Resonant atoms and molecules on the zigzag chain at filling 2

Each site of the infinite zigzag chain (short bonds join i to i + 1, and long bonds i to i + 2) holds any number of atoms a and molecules b, with n = n_a + 2n_b. A site has 2 short bonds and 2 long bonds.
H = −Σ_short K_ij − ¼ Σ_long K_ij + Σ u_i, with K_ij = a_i†a_j + ½b_i†b_j + h.c. and u = 5n(n − 1) − (5/2)(b†a² + h.c.).
Bound e, the lowest energy per site at mean density ⟨n⟩ = 2.

Bounds and percentage ranges are rounded outwards (lower ends down, upper ends up). Gaps and other percentages come from the printed numbers.

Anderson's bound writes H as a sum of overlapping cluster Hamiltonians h, each at least its lowest level. A chemical potential handles the density: replacing u by v = u − 8n shifts e by −16. Each h conserves N = Σ n, so small N can be diagonalized (levels at or near the minimum are rounded down, to certified floors). For the tail of large N, h is bounded by a sum of one-site floors, since ±K_ij ≤ n_i + n_j, and b†a² + h.c. ≤ 4n_b + ¼n_a(n_a − 1) gives u ≥ −(75/8)n + (35/8)n².
A short bond has h = −K₁₂ + 0.4(v₁ + v₂). For N = 0…7 the lowest levels are 0, −4.2, −7.3, −8.647, −8.6489, −6.365, −2.394, 3.524. For whole n the floor is 1.75n² − 7.95n ≥ 5n − 23.8 on each end, so h ≥ 5N − 47.6, which is at least −7.6 from N = 8 on.
A long bond has 1/4 times the h of a short bond.
So e ≥ 16 − 8.6489 − 2.1623 ≥ 5.188.

Trial states bound e from above. The best Gutzwiller product of one-site states that was found has probabilities P(0), P(1), … ≈ 0.002, 0.108, 0.780, 0.107, 0.003, <0.001, … with |⟨a⟩| = 0.79 and |⟨b⟩| = 0.12. From its unrounded amplitudes, on-site energy 7.8461 and hopping −1.5866 give e ≤ 6.260. Products of clusters of 2 sites, holding 1/2 of the short bonds, give 6.157. A pair gas starts from n = 2 everywhere, each site in its lowest state, with energy 6.464. Exciting a bond to the normalized first-order correction to its two sites costs Δ = 11.35, with matrix element τ = 2.025 and 0.5063 on short and long bonds. Let ψ be the square root of a distribution that excites disjoint bonds with weight y² each, y = 0.16 and 0.04. As ψ ≥ 0 and no off-diagonal element of H is positive, other hops can be dropped, and a bond that is excited with probability w adds at most w(Δ − 2τ/y). The monomer–dimer recursion gives w ≥ 0.02365 and 0.001444. With 1 and 1 bonds per site that adds at most −0.350, so e ≤ 6.114. Matrix-product states of bond dimension 2, 4, 8 and 12 give 6.059, 5.906, 5.886 and 5.886.

In the table, a cluster's bonds first have equal weights within a class, each with its share of its ends. Then each u, n and bond gets its own weight. The chemical potential is optimized for every entry. Sectors up to the listed N are certified one by one, on symmetric states, which hold the lowest level by Perron–Frobenius. Gaps from the reweighted bounds to 5.886 are relative to T = 1.55, the size of the hopping energy in the matrix-product state.
clusters | sites | N ≤ | states in the largest sector | e ≥ (equal) | e ≥ (reweighted) | gap | seconds
bonds | 2, 2 | 18 | 195 | 5.188 | 5.188 | 45% | 0.3
pairs of adjacent bonds of one class | 3, 3 | 13 | 844 | 5.509 | 5.537 | 23% | 0.7
triangles | 3 | 13 | 844 | 5.553 | 5.558 | 21% | 0.3
two triangles on one bond | 4 | 20 | 47307 | 5.688 | 5.714 | 11% | 17

Once averaged over the lattice's symmetries, a state has the same ⟨n⟩, ⟨u⟩ and ⟨K⟩ throughout each class, and reweighting exploits that. The optimum of the equally weighted two triangles on one bond has these uncertified averages:
part | averages | its best share of the class's u or K
α: 2 sites of degree 2 | ⟨n⟩ = 2.00, ⟨u⟩ = 7.50 | 0.21
β: 2 sites of degree 3 | ⟨n⟩ = 2.00, ⟨u⟩ = 7.76 | 0.79
2 short bonds α–β | ⟨K⟩ = 1.65 | 0.51
2 long bonds α–β | ⟨K⟩ = 1.37 | 1.00
1 short bond β–β | ⟨K⟩ = 1.60 | 0.49
After reweighting, ⟨u⟩ = 7.69 on sites, ⟨K⟩ = 1.61 on short bonds and ⟨K⟩ = 1.47 on long bonds. Leaving the weights of n, of u or of the bonds unoptimized gives 5.695, 5.688 or 5.697. With all weights free, also making equivalent sites agree on every P(n) up to n = 5 gives 5.722. At the reweighted optimum (5.714) the 4-site cluster has N = 8, and P(n) ≈ 0.002, 0.092, 0.813, 0.091, 0.002, <0.001, … on a site of degree 3, against 0.001, 0.073, 0.852, 0.072, 0.002, <0.001, … in the matrix-product state. Thus 5.722 ≤ e ≤ 5.886, and the Gutzwiller bound is too high by 24% to 35% of T.

With the hopping scaled by s, using reweighted triangles:
s | e ≥ | Gutzwiller e ≤
1/4 | 6.425 | 6.465
1/2 | 6.287 | 6.465
3/4 | 6.011 | 6.465
5/4 | 4.928 | 5.744
3/2 | 4.158 | 5.061
2 | 2.355 | 3.411
As e is concave in s, the true hopping energy at s = 1 is at least (4.158 − 5.886)/0.5 = −3.456 and at most (5.886 − 6.287)/0.5 = −0.802.